Three qubits on a chain with YY coupling, and one mode with transverse coupling

With Pauli matrices X, Y, Z and an untruncated oscillator a, in units of a's quantum,
H = 0.5(Z₁ + Z₂ + Z₃) + 0.25(Y₁Y₂ + Y₂Y₃) + a†a + 0.5X₂(a + a†).
Bound the ground energy E from below, by sums of squares and by constraints on the ground state's moments.

Bounds are rounded outwards (lower ones down, upper ones up). Gaps and percentages come from the printed numbers, unless stated otherwise.

H is real and commutes with Z₁Z₂Z₃(−1)^(a†a) and the relabelling (3 → 1, 1 → 3). A Ritz state with up to 6 quanta gives E ≤ −1.68799525, which is S ≈ 0.126 below the uncoupled level at −1.562. Dropping the square A†A with A = 0.5X₂ + a leaves −0.25 + 0.5(Z₁ + Z₂ + Z₃) + 0.25(Y₁Y₂ + Y₂Y₃), so E ≥ −1.8125, a gap of 0.99 S.

Any other squares A†A may be dropped too, if what remains acts on the qubits alone. Letting A combine a, a† and qubit operators of the same symmetry gives −1.6959, closing 94% of that gap. Further terms in A, the best pair first, with the runners-up in brackets:
Z₁Z₂Z₃a and Z₁Z₂Z₃a†: −1.68850, 99.6% closed (in their place, the pair with Z₂a would reach about −1.68852 and that with Z₁Z₃a −1.69268).

Pruned and rounded, such a certificate is H = R + Σ Qᵢⱼvᵢ†vⱼ, with Q positive semidefinite and given by its lower triangle:
v = (X₂, iY₂, i(Y₁Z₂ + Z₂Y₃), a, a†),
Q = [0.388; −0.25, 0.201; 0.068, −0.054, 0.016; 0.387, −0.103, 0.028, 0.943; 0.113, −0.103, 0.028, 0, 0.057].
Expanding reproduces H's terms with oscillators, here up to adjoints and relabelling:
X₂a: 0.387 + 0.113 = 0.5
a†a: 0.943 + 0.057 = 1
iY₂a: 0.103 − 0.103 = 0
iY₁Z₂a: −0.028 + 0.028 = 0
What remains is R = −0.678 + 0.5(Z₁ + Z₃) + 0.114(Y₁Y₂ + Y₂Y₃) − 0.032Y₁Y₃, whose lowest eigenvalue gives E ≥ −1.706. This short version closes 86% of the first gap.

Allowing every A that is linear in the oscillator is the same as minimizing ⟨H⟩ over moments of degree 2 with all ⟨A†A⟩ ≥ 0, and gives −1.68828. An eigenstate also has ⟨[H, O]⟩ = 0, which that optimum violates. Of the most violated cases, these four gain most, with shares from unrounded bounds:
[H, X₁X₂Z₃a²] = −X₁Z₃a − 2X₁X₂Z₃a² + i(X₁Y₂Z₃a² + Y₁X₂Z₃a²) has the mean 0.027. Imposed alone, it closes 67% of what is left.
[H, X₁X₂a²] = −X₁a − 2X₁X₂a² + i(X₁Y₂a² + Y₁X₂a²) − 0.5iX₁Z₂Y₃a² has the mean −0.025. Imposed alone, it closes 64% of what is left.
[H, iY₁X₂a†a] = 0.5i(Y₁a − Y₁a†) + 0.5Z₂a†a + X₁X₂a†a − Y₁Y₂a†a + 0.5Y₁Z₂Y₃a†a has the mean 0.0074. Imposed alone, it closes 64% of what is left.
[H, iY₁X₂Z₃a²] = −iY₁Z₃a + 0.5Z₂Z₃a² + X₁X₂Z₃a² − Y₁Y₂Z₃a² − 2iY₁X₂Z₃a² has the mean −0.023. Imposed alone, it closes 62% of what is left.
A ground state has ⟨O†[H, O]⟩ ≥ 0 as well, since O cannot lower its energy. One case limits the fourth moment:
O = a²: ⟨X₂a†²a + 2a†²a²⟩ ≤ 0.

In the table O runs over the products whose commutator fits the degree, and ⟨Oᵢ†[H, Oⱼ]⟩ is a positive matrix. A row keeps the bound from a subset of its constraints if that came out higher.
constraints | moments | lower bound | gap/S | time
degree 2: squares | 67 | −1.68828 | 0.0023 | 30 ms
and [H, O] | 67 | −1.6879998 | 3.6e-5 | 40 ms
and O†[H, O] | 67 | −1.68799558* | 2.6e-6 | 0.4 s
degree 4: squares alone | 161 | −1.68828 | 0.0023 | 0.2 s
and O†[H, O] for O = a² | 161 | −1.68799599 | 5.9e-6 | 0.1 s
and [H, O] | 161 | −1.68799528 | 2.4e-7 | 0.2 s
and O†[H, O] | 161 | −1.68799528* | 2.4e-7 | 3 s
*Proved, but the solver was too inaccurate to tell whether these constraints give more.
Squares of degree 4 alone gain nothing, as their quartic terms cannot cancel. The solver's residuals are bounded with the ground state's ‖aᵏψ‖ ≤ 0.5ᵏ, which follows from taking those powers for O. Maximizing ⟨H⟩ under the last row's constraints gives E ≤ −1.6879951 with no trial state.

With ⟨H⟩ held below the Ritz bound, the sixth row encloses these moments of the equal mixture of ground states:
moment | first row's optimum (uncertified) | proved
⟨Z₁⟩ | −0.974 | [−0.9738, −0.9737]
⟨Z₂⟩ | −0.828 | [−0.8281, −0.8280]
⟨Y₁Y₂⟩ | −0.218 | [−0.2195, −0.2194]
⟨X₂a⟩ | −0.271 | [−0.2683, −0.2682]
⟨a²⟩ | 0.135 | [0.1341, 0.1342]
⟨a†a⟩ | 0.079 | [0.0777, 0.0778]